Testing whether energies add for a three-term power-law potential in three dimensions

(a) A particle in three dimensions has H = −∇² + V with V = r⁴ + 4r − 4/r (ħ²/2m = 1). E₀ is its lowest energy with angular momentum ℓ = 1. Writing ψ = rYf(r), with Y a spherical harmonic, makes f a radial function in 5 dimensions, with ∇²f = f″ + 4f′/r and weight r⁴. Let e₁ and e₂ be the corresponding energies with V replaced by V₁ = −4/r and by V₂ = r⁴ + 4r. Prove or refute the claim E₀ ≥ e₁ + e₂.
(b) As in (a), with V = 4r⁴ + 4r − 4/r, V₁ = 4r and V₂ = 4r⁴ − 4/r.
(c) As in (a), with V = 9r⁴ + 4r − 4/r, V₁ = 4r and V₂ = 9r⁴ − 4/r.

Bounds are rounded outwards (lower ones down, upper ones up). Percentages and bounds on e₁ + e₂ come from the rounded numbers as printed.

(a) Adding the two Hamiltonians counts the kinetic energy twice, so the claim is not automatic. For real W(r), integrating ‖f′ + Wf‖² by parts gives H = A†A + U, with A = d/dr + W and U = V + div W − W², where div W = W′ + 4W/r (it is enough to treat f that vanish near r = 0). As A†A ≥ 0, H ≥ inf U, and a number lies under U if the difference can be written with no negative term.

For V₁. With W = a, U = −a² + (4a − 4)/r, and inf U is largest near a = 1.00. For W = 1,
  div W = 4/r and W² = 1
  U = −1
so e₁ ≥ −1.

For V₂. With W = ar, U = r⁴ − a²r² + 4r + 5a, and inf U is largest near a = 2.18. For W = 9r/4,
  div W = 45/4 and W² = 81r²/16
  U = r⁴ − 81r²/16 + 4r + 45/4
  U − 32/3 = r⁴ − 81r²/16 + 4r + 7/12 = (r − 4/3)²(r² + 8r/3 + 971/3600) + (1/900)(r − 29/3)² ≥ 0
so e₂ ≥ 32/3 > 10.66.

For V. The state f = e^(−a²r²/2) has ⟨rⁿ⁺²⟩/⟨rⁿ⟩ = (n + 5)/(2a²) and ⟨r⟩ = 8/(3√π·a), and kinetic energy 5a²/2. So ⟨H⟩ = 5a²/2 + 35/(4a⁴) + 32/(3√π·a) − 16a/(3√π), which has a minimum near a = 1.64, and a = 5/3 gives E₀ ≤ 125/18 + 567/500 + 32/(5√π) − 80/(9√π) < 6.68.

So E₀ ≤ 6.68 < 9.66 ≤ e₁ + e₂, and the claim is false. Numerically (uncertified) e₁ ≈ −1.000, e₂ ≈ 11.347 and E₀ ≈ 6.623, so the sum is off by 55% of the kinetic energy (6.81).

(b) For V₁. With W = a, U = 4r − a² + 4a/r, and inf U is largest near a = 1.59. For W = 2,
  div W = 8/r and W² = 4
  U = 4r − 4 + 8/r
  r(U − 36/5) = 4r² − 56r/5 + 8 = 4(r − 7/5)² + 4/25 ≥ 0
so e₁ ≥ 36/5 = 7.2.

For V₂. With W = br² + a, U = (4 − b²)r⁴ − 2abr² + 6br − a² + (4a − 4)/r, and inf U is largest near a = 1.49 and b = 1.87. For W = 37r²/20 + 3/2,
  div W = 111r/10 + 6/r and W² = 1369r⁴/400 + 111r²/20 + 9/4
  U = 231r⁴/400 − 111r²/20 + 111r/10 − 9/4 + 2/r
  r(U − 579/100) = 231r⁵/400 − 111r³/20 + 111r²/10 − 201r/25 + 2 = (r − 2/3)²[(r − 4/3)²(231r/400 + 231/100) + 53r/150 + 97/3000] + (2209/9000)(r − 38/47)² ≥ 0
so e₂ ≥ 579/100 = 5.79.

For V. The state f = e^(−a²r²/2) has ⟨rⁿ⁺²⟩/⟨rⁿ⟩ = (n + 5)/(2a²) and ⟨r⟩ = 8/(3√π·a), and kinetic energy 5a²/2. So ⟨H⟩ = 5a²/2 + 35/a⁴ + 32/(3√π·a) − 16a/(3√π), which has a minimum near a = 1.94, and a = 2 gives E₀ ≤ 10 + 35/16 + 16/(3√π) − 32/(3√π) < 9.18.

So E₀ ≤ 9.18 < 12.99 ≤ e₁ + e₂, and the claim is false. Numerically (uncertified) e₁ ≈ 8.470, e₂ ≈ 5.951 and E₀ ≈ 9.117, so the sum is off by 56% of the kinetic energy (9.45).

(c) For V₁. With W = a, U = 4r − a² + 4a/r, and inf U is largest near a = 1.59. For W = 2,
  div W = 8/r and W² = 4
  U = 4r − 4 + 8/r
  r(U − 36/5) = 4r² − 56r/5 + 8 = 4(r − 7/5)² + 4/25 ≥ 0
so e₁ ≥ 36/5 = 7.2.

For V₂. With W = br² + a, U = (9 − b²)r⁴ − 2abr² + 6br − a² + (4a − 4)/r, and inf U is largest near a = 1.62 and b = 2.84. For W = 17r²/6 + 19/12,
  div W = 17r + 19/(3r) and W² = 289r⁴/36 + 323r²/36 + 361/144
  U = 35r⁴/36 − 323r²/36 + 17r − 361/144 + 7/(3r)
  r(U − 42/5) = 35r⁵/36 − 323r³/36 + 17r² − 7853r/720 + 7/3 = (r − 1/2)²[(r − 3/2)²(35r/36 + 157/48) + (89/144)(r − 1/2)²] + (r − 2/3)² + r/960 + 1/96 ≥ 0
so e₂ ≥ 42/5 = 8.4.

For V. The state f = e^(−a²r²/2) has ⟨rⁿ⁺²⟩/⟨rⁿ⟩ = (n + 5)/(2a²) and ⟨r⟩ = 8/(3√π·a), and kinetic energy 5a²/2. So ⟨H⟩ = 5a²/2 + 315/(4a⁴) + 32/(3√π·a) − 16a/(3√π), which has a minimum near a = 2.17, and a = 9/4 gives E₀ ≤ 405/32 + 2240/729 + 128/(27√π) − 12/√π < 11.64.

So E₀ ≤ 11.64 < 15.60 ≤ e₁ + e₂, and the claim is false. Numerically (uncertified) e₁ ≈ 8.470, e₂ ≈ 8.721 and E₀ ≈ 11.540, so the sum is off by 48% of the kinetic energy (11.8).